Density-matrix bounds for LiNH as Li–N–H bends, (3e, 5o)

The model geometry is linear, with these bond lengths in Å: Li–N 1.68; N–H 1.02. From there the angle Li–N–H is set to θ = 90°, 105°, 120°, 135°, 150°, 165° and 180°. At each point H is the Coulomb Hamiltonian of 3 electrons in the 5 natural orbitals of a ²A″ CASSCF/cc-pVDZ solution, with 4 inner orbitals (4 a′) kept full. This finite model is defined by its integrals in double precision, and its lower bounds say nothing about the continuum.

Orbitals at 165° (Cs labels; main atomic weights; outer means beyond the valence shells):
1 (a′): on N; N 2p 63%, N 2s 29%
2 (a″): N 2pπ
3 (a′): partly outer
4 (a″): partly outer N p
5 (a′): outer N d

E(θ) is H's lowest doublet eigenvalue, in millihartree (mEh) from −62.422 hartree. The correlation energy will mean its depth below Φ, the high-spin determinant of these orbitals with most weight in that state. How do the lower bounds hold up along this path, and what do they prove about its shape?

Energy bounds are rounded outwards (lower ones down, upper ones up). The gaps and percentages that follow come from the printed numbers, and are rounded up where marked ≤.

⟨H⟩ is linear in the one- and two-electron density matrices (the moments), so its minimum under conditions that every state obeys is a lower bound, here certified in interval arithmetic. The minimizing moments are called the optimum. With annihilators a, occupations n = a†a and their total N, ⟨B†B⟩ ≥ 0 for any linear combination B of monomials aa (D), a†a† (Q) or a†a (G). For aaa (T1) or a†aa (T2), the three-electron terms cancel in ⟨B†B + BB†⟩ ≥ 0. With S_z = S = 1/2, the sum rules are ⟨X(N↑ − 2)⟩ = ⟨X(N↓ − 1)⟩ = ⟨XS₊⟩ = 0 for X = 1 or a†a.

Full CI gives the trial state Ψ (²A″), which is numerically exact, so the gaps below are the lower bounds' own slack.
θ | natural occupations | weight of Φ | correlation energy | E ≤
90° | 1.98 1.00 0.02 0.01 0.00 | 0.98 | 30.5 | −12.323
105° | 1.98 1.00 0.02 0.01 0.00 | 0.98 | 30.4 | −17.779
120° | 1.97 1.00 0.02 0.01 0.00 | 0.98 | 30.6 | −22.526
135° | 1.97 1.00 0.02 0.01 0.00 | 0.98 | 30.9 | −26.519
150° | 1.97 1.00 0.02 0.01 0.00 | 0.98 | 31.1 | −29.540
165° | 1.97 1.00 0.02 0.01 0.00 | 0.98 | 31.2 | −31.371
180° | 1.97 1.00 0.02 0.01 0.00 | 0.98 | 31.1 | −31.864

Lower bounds, with each gap as a share of the correlation energy:
θ | DQ | DQG | DQG+T1 | DQG+T1+T2
90° | −35.2 (75%) | −12.476 (0.50%) | −12.341 (0.059%) | −12.324 (≤ 0.0033%)
105° | −40.5 (75%) | −17.930 (0.50%) | −17.799 (0.066%) | −17.780 (≤ 0.0033%)
120° | −45.6 (75%) | −22.687 (0.53%) | −22.549 (0.075%) | −22.527 (≤ 0.0033%)
135° | −50.0 (76%) | −26.688 (0.55%) | −26.544 (0.081%) | −26.521 (≤ 0.0065%)
150° | −53.2 (76%) | −29.717 (0.57%) | −29.565 (0.080%) | −29.541 (≤ 0.0033%)
165° | −55.2 (76%) | −31.556 (0.59%) | −31.397 (0.083%) | −31.372 (≤ 0.0033%)
180° | −55.9 (77%) | −32.055 (0.61%) | −31.889 (0.080%) | −31.865 (≤ 0.0033%)
mean seconds | 0.03 | 0.06 | 0.1 | 0.4

Next is the DQG optimum, uncertified. An eigenvalue is the least value of a condition's mean square over B with coefficients of norm 1 (– if above −10⁻⁵).
θ | DQG gap | largest difference from Ψ's occupations | T1 eigenvalue | T2 eigenvalue | gap closed by T1
90° | 0.153 | 0.0003 | −0.00014 | −0.00021 | 88%
105° | 0.151 | 0.0003 | −0.00015 | −0.00020 | 87%
120° | 0.161 | 0.0003 | −0.00016 | −0.00022 | 86%
135° | 0.169 | 0.0003 | −0.00015 | −0.00023 | 85%
150° | 0.177 | 0.0003 | −0.00017 | −0.00026 | 86%
165° | 0.185 | 0.0004 | −0.00018 | −0.00028 | 86%
180° | 0.191 | 0.0004 | −0.00019 | −0.00030 | 87%

At 90°, Ψ has the leading weights |21000⟩ 0.984, |01200⟩ 0.0054, |10110⟩ 0.0043 (digits are occupations of that point's natural orbitals, in order). The DQG optimum violates T2, for example on orbitals 1 [on N], 2 [N 2pπ] and 3, 4 [partly outer]. Take B₁ = a†₁↓a₄↑a₃↑, B₂ = a†₃↓a₄↑a₁↑ and B₃ = a†₃↓a₃↑a₂↑ (braces are anticommutators).
rounded mean of | Ψ | DQG
{B₁†, B₁} = (1−n₁↓)n₃↑n₄↑ + n₁↓(1−n₃↑)(1−n₄↑) = n₁↓ − n₁↓n₃↑ − n₁↓n₄↑ + n₃↑n₄↑ | 0.98452 | 0.98438
{B₂†, B₂} = n₁↑(1−n₃↓)n₄↑ + (1−n₁↑)n₃↓(1−n₄↑) | 0.00552 | 0.00555
{B₃†, B₃} = n₂↑n₃↑(1−n₃↓) + (1−n₂↑)(1−n₃↑)n₃↓ | 0.00270 | 0.00274
{B₁†, B₂} = −[n₄↑ + (1−n₄↑)]a†₃↑a†₃↓a₁↓a₁↑ = −a†₃↑a†₃↓a₁↓a₁↑ | 0.07317 | 0.07373
{B₁†, B₃} = [n₃↑ + (1−n₃↑)]a†₃↓a†₄↑a₂↑a₁↓ = a†₃↓a†₄↑a₂↑a₁↓ | −0.05114 | −0.05210
{B₂†, B₃} = [(1−n₃↓) + n₃↓]a†₁↑a†₄↑a₃↑a₂↑ = a†₁↑a†₄↑a₃↑a₂↑ | −0.00376 | −0.00381
For B = B₁ − 7B₂ + 9B₃, the last column gives ⟨B†B + BB†⟩ = 0.98438 + 49×0.00555 + 81×0.00274 − 14×0.07373 − 18×0.05210 + 126×0.00381 = −0.01169, against 0.00256 in Ψ. Alone, this 3×3 block, the better of two tried, gives E ≥ −12.448, closing 18% of the gap.

At 165°, Ψ has the leading weights |21000⟩ 0.981, |01200⟩ 0.0078, |10110⟩ 0.0050. The DQG optimum violates T2, for example on orbitals 1 [on N], 2 [N 2pπ], 3 [partly outer], 4 [partly outer N p] and 5 [outer N d]. Take B₁ = a†₁↓a₄↑a₃↑, B₂ = a†₃↓a₄↑a₁↑ and B₃ = a†₃↓a₅↑a₂↑, with {B₁†, B₃} = 0.
rounded mean of | Ψ | DQG
{B₁†, B₁} = (1−n₁↓)n₃↑n₄↑ + n₁↓(1−n₃↑)(1−n₄↑) = n₁↓ − n₁↓n₃↑ − n₁↓n₄↑ + n₃↑n₄↑ | 0.98180 | 0.98161
{B₂†, B₂} = n₁↑(1−n₃↓)n₄↑ + (1−n₁↑)n₃↓(1−n₄↑) | 0.00781 | 0.00787
{B₃†, B₃} = n₂↑(1−n₃↓)n₅↑ + (1−n₂↑)n₃↓(1−n₅↑) | 0.00387 | 0.00397
{B₁†, B₂} = −[n₄↑ + (1−n₄↑)]a†₃↑a†₃↓a₁↓a₁↑ = −a†₃↑a†₃↓a₁↓a₁↑ | 0.08718 | 0.08791
{B₂†, B₃} = [(1−n₃↓) + n₃↓]a†₁↑a†₄↑a₅↑a₂↑ = a†₁↑a†₄↑a₅↑a₂↑ | 0.00047 | 0.00052
For B = B₁ − 11B₂ + B₃, the last column gives ⟨B†B + BB†⟩ = 0.98161 + 121×0.00787 + 0.00397 − 22×0.08791 − 22×0.00052 = −0.00761, against 0.00238 in Ψ. Alone, this 3×3 block gives E ≥ −31.543, closing 7.0% of the gap.

That optimum also violates T1, for example on orbitals 1 [on N], 2 [N 2pπ] and 4 [partly outer N p]. Take B₁ = a₂↑a₁↓a₁↑, B₂ = a₄↓a₄↑a₂↑ and B₃ = a₄↑a₂↓a₂↑.
rounded mean of | Ψ | DQG
{B₁†, B₁} = n₁↑n₁↓n₂↑ + (1−n₁↑)(1−n₁↓)(1−n₂↑) = 1 − n₁↑ − n₁↓ − n₂↑ + n₁↑n₁↓ + n₁↑n₂↑ + n₁↓n₂↑ | 0.981535 | 0.981457
{B₂†, B₂} = n₂↑n₄↑n₄↓ + (1−n₂↑)(1−n₄↑)(1−n₄↓) | 0.002728 | 0.002672
{B₃†, B₃} = n₂↑n₂↓n₄↑ + (1−n₂↑)(1−n₂↓)(1−n₄↑) | 0.001580 | 0.001525
{B₁†, B₂} = [n₂↑ + (1−n₂↑)]a†₁↑a†₁↓a₄↓a₄↑ = a†₁↑a†₁↓a₄↓a₄↑ | −0.020158 | −0.020237
{B₁†, B₃} = [n₂↑ + (1−n₂↑)]a†₁↑a†₁↓a₄↑a₂↓ = a†₁↑a†₁↓a₄↑a₂↓ | 0.031827 | 0.031636
{B₂†, B₃} = −[n₂↑n₄↑ − (1−n₂↑)(1−n₄↑)]a†₄↓a₂↓ = (1 − n₂↑ − n₄↑)a†₄↓a₂↓ | 0.000446 | 0.000442
For B = B₁ + 11B₂ − 22B₃, the last column gives ⟨B†B + BB†⟩ = 0.981457 + 121×0.002672 + 484×0.001525 − 22×0.020237 − 44×0.031636 − 484×0.000442 = −0.008257, against 0.016615 in Ψ. Alone, this 3×3 block gains next to nothing.

At 180°, where the DQG gap is largest in mEh, Ψ has the leading weights |21000⟩ 0.982, |01200⟩ 0.0080, |10110⟩ 0.0051. The DQG optimum violates T2, for example on orbitals 1 [on N], 2 [N 2pπ], 3 [partly outer] and 4 [partly outer N p]. Take B₁ = a†₃↓a₂↑a₁↑, B₂ = a†₃↓a₄↑a₁↑ and B₃ = a†₃↓a₄↑a₃↑.
rounded mean of | Ψ | DQG
{B₁†, B₁} = n₁↑n₂↑(1−n₃↓) + (1−n₁↑)(1−n₂↑)n₃↓ = n₃↓ + n₁↑n₂↑ − n₁↑n₃↓ − n₂↑n₃↓ | 0.98187 | 0.98184
{B₂†, B₂} = n₁↑(1−n₃↓)n₄↑ + (1−n₁↑)n₃↓(1−n₄↑) | 0.00806 | 0.00814
{B₃†, B₃} = n₃↑(1−n₃↓)n₄↑ + (1−n₃↑)n₃↓(1−n₄↑) | 0.00178 | 0.00173
{B₁†, B₂} = [n₁↑(1−n₃↓) − (1−n₁↑)n₃↓]a†₂↑a₄↑ = (n₁↑ − n₃↓)a†₂↑a₄↑ | −0.00313 | −0.00316
{B₁†, B₃} = [(1−n₃↓) + n₃↓]a†₁↑a†₂↑a₄↑a₃↑ = a†₁↑a†₂↑a₄↑a₃↑ | 0.03737 | 0.03827
{B₂†, B₃} = [(1−n₃↓)n₄↑ − n₃↓(1−n₄↑)]a†₁↑a₃↑ = −(n₃↓ − n₄↑)a†₁↑a₃↑ | 0.00144 | 0.00146
For B = B₁ + 4B₂ − 23B₃, the last column gives ⟨B†B + BB†⟩ = 0.98184 + 16×0.00814 + 529×0.00173 − 8×0.00316 − 46×0.03827 − 184×0.00146 = −0.02709, against 0.04343 in Ψ. Alone, this 3×3 block gains next to nothing.

That optimum also violates T1, for example on orbitals 1 [on N], 2 [N 2pπ] and 4 [partly outer N p]. Take B₁ = a₂↑a₁↓a₁↑, B₂ = a₄↓a₄↑a₂↑ and B₃ = a₄↑a₂↓a₂↑.
rounded mean of | Ψ | DQG
{B₁†, B₁} = n₁↑n₁↓n₂↑ + (1−n₁↑)(1−n₁↓)(1−n₂↑) = 1 − n₁↑ − n₁↓ − n₂↑ + n₁↑n₁↓ + n₁↑n₂↑ + n₁↓n₂↑ | 0.981601 | 0.981519
{B₂†, B₂} = n₂↑n₄↑n₄↓ + (1−n₂↑)(1−n₄↑)(1−n₄↓) | 0.002580 | 0.002527
{B₃†, B₃} = n₂↑n₂↓n₄↑ + (1−n₂↑)(1−n₂↓)(1−n₄↑) | 0.001409 | 0.001365
{B₁†, B₂} = [n₂↑ + (1−n₂↑)]a†₁↑a†₁↓a₄↓a₄↑ = a†₁↑a†₁↓a₄↓a₄↑ | −0.018805 | −0.018844
{B₁†, B₃} = [n₂↑ + (1−n₂↑)]a†₁↑a†₁↓a₄↑a₂↓ = a†₁↑a†₁↓a₄↑a₂↓ | 0.029536 | 0.029365
{B₂†, B₃} = −[n₂↑n₄↑ − (1−n₂↑)(1−n₄↑)]a†₄↓a₂↓ = (1 − n₂↑ − n₄↑)a†₄↓a₂↓ | 0.000476 | 0.000475
For B = B₁ + 12B₂ − 25B₃, the last column gives ⟨B†B + BB†⟩ = 0.981519 + 144×0.002527 + 625×0.001365 − 24×0.018844 − 50×0.029365 − 600×0.000475 = −0.006974, against 0.020026 in Ψ. Alone, this 3×3 block gains next to nothing.

One point's lower bound and another's upper bound enclose E(90°) − E(180°), which the trial energies put at 19.541.
conditions | at least | at most | width over that
DQG | −12.476 − (−31.864) = 19.388 | −12.323 − (−32.055) = 19.732 | 1.8%
DQG+T1 | −12.341 − (−31.864) = 19.523 | −12.323 − (−31.889) = 19.566 | 0.22%
DQG+T1+T2 | −12.324 − (−31.864) = 19.54 | −12.323 − (−31.865) = 19.542 | 0.010%
DQG proves that 180° is the lowest of these points in this orbital space, whereas DQ cannot rule out 90°, 105°, 120°, 135°, 150° or 165°.